Young-diagram inequalities for the SU(3) three-leg ladder

For each n ∈ ℤ, the sites aₙ, bₙ and cₙ have three states (colours), P swaps two sites, and

H = Σₙ [P(aₙ, aₙ₊₁) + P(bₙ, bₙ₊₁) + P(cₙ, cₙ₊₁) + 2 [P(aₙ, bₙ) + P(bₙ, cₙ)]].

Bound the ground-state energy per cell, e, in exact rationals.

Bounds and percentage ranges are rounded outwards (lower ends down, upper ends up), but values after ≈ are rounded to the nearest. The gap and percentages come from the printed bounds.

Averaged over n, let x = ⟨P(aₙ, aₙ₊₁) + P(cₙ, cₙ₊₁)⟩/2, y = ⟨P(bₙ, bₙ₊₁)⟩ and z = ⟨P(aₙ, bₙ) + P(bₙ, cₙ)⟩/2, so that e = 2x + y + 4z. A block here is two groups of sites, with one coupling inside each and one between them. The sum P(A) of all swaps in a group equals Σ(column − row) over the boxes of its Young diagram, which has at most three rows and is written by row lengths. The swaps across are P(A; B) = P(A ∪ B) − P(A) − P(B), and α⊗β → γ gives the diagrams of A, B and A ∪ B. A block's lowest level, averaged over its images under the lattice's symmetries, is a linear inequality on the means, and a linear program combines these.

Single bonds give x ≥ −1, y ≥ −1 and z ≥ −1, so e ≥ −2 − 1 − 4 = −7. Such blocks of three gain nothing in x, y and z alone.

Blocks of four sites:
- P(a₁, b₂; b₁, a₂) is least for [11]⊗[2] → [211], at −2 + 1 − 1 = −2, tied with [2]⊗[11] → [211] and [2]⊗[2] → [22], so x + y + 2z ≥ −2 (the last optimum had −4).
- P(a₁, b₂, a₃; a₂) is least for [21]⊗[1] → [211], at −2 − 0 = −2, so 2x + z ≥ −2 (was −3).
Then e = (x + y + 2z) + (1/2)(2x + z) + (3/2)z ≥ −2 − 1 − 3/2 = −9/2 = −4.5. An optimal point is x = −1/2, y = 1/2, z = −1. Such blocks of five or six gain nothing in x, y and z alone.

Bring in the uncoupled p = ⟨P(aₙ, cₙ)⟩, which must cancel in the end:
- P(a₁, b₂, c₂, a₃; a₂) is least for [22]⊗[1] → [221], at −2 − 0 = −2, tied with [31]⊗[1] → [311], so 2x + z + p ≥ −2.
- 2P(a₁, c₁; b₁) − P(a₁, c₁) is least for [11]⊗[1] → [111], at 2(−3 + 1) − (−1) = −3, tied with [2]⊗[1] → [21], so 4z − p ≥ −3.
Then e = (x + y + 2z) + (1/8)(2x + z) + (3/8)(2x + z + p) + (3/8)(4z − p) ≥ −2 − 1/4 − 3/4 − 9/8 = −33/8 = −4.125. An optimal point is x = −5/8, y = 1/8, z = −3/4, p = 0.

All two-group blocks of up to six among seven consecutive sites (ordered a₁, b₁, c₁, a₂, …), with 10 unknowns, give e ≥ −152/37 ≈ −4.1081 from 7 inequalities, a separate certificate that is not printed. The uncoupled p was picked with hindsight, by trying subsets of the means in this program's certificate.

From above, take products of antisymmetrized blocks. A swap is −1 inside one, and between blocks its mean is the chance of equal colours. Periods of 1, 2, 3 and 4 cells were searched.
- Single sites, repeated every two cells: give colour 1 to a₁, c₁, b₂ and colour 2 to b₁, a₂, c₂. Then x = 0, y = 0 and z = 0, so e ≤ 0.
- Pairs, repeated every two cells: antisymmetrize b₁c₁ in colours {1, 2} and b₂c₂ in colours {2, 3}; give colour 1 to a₂ and colour 3 to a₁. Then x = (2×0 + 2×1/4)/4 = 1/8, y = 1/4 and z = (2×0 − 2×1)/4 = −1/2, so e ≤ −3/2 = −1.5.
- Up to three sites, repeated every cell: antisymmetrize a₁b₁c₁ in a singlet. Then x = 1/3, y = 1/3 and z = −1, so e ≤ −3.

Numerically, weighted clusters of 9 sites certify e ≥ −3.664 (1 s for the best cluster tried), and a matrix-product state of bond dimension 32 certifies e ≤ −3.585 (6 s). The gap between the rational bounds −152/37 (from all two-group blocks) and −3 is 1.11, about 19% of the best upper bound's depth below the infinite-temperature energy of 7/3. By the numerical bounds, the rational lower bound's own error is 40 to 48% of that gap.

The matrix-product state has x = −0.1246, y = 0.2265, z = −0.8908 and p = −0.6719 (uncertified). Its excess over −33/8 is the sum of each inequality's slack times its multiplier:

inequality | slack | multiplier | product
x + y + 2z ≥ −2 | 0.3203 | 1 | 0.3203
2x + z ≥ −2 | 0.8600 | 1/8 | 0.1075
2x + z + p ≥ −2 | 0.1881 | 3/8 | 0.0705
4z − p ≥ −3 | 0.1087 | 3/8 | 0.0408

These products, from the rounded means, add up to 0.5391.

With coupling J on the z bonds, e = 2x + y + 2Jz. Leaving out the uncoupled pairs, the inequalities above give:

J | optimal x, y, z | e ≥
0 to 5/4 | −1, −1, 0 | −3
5/4 to 4 | −1/2, 1/2, −1 | −1/2 − 2J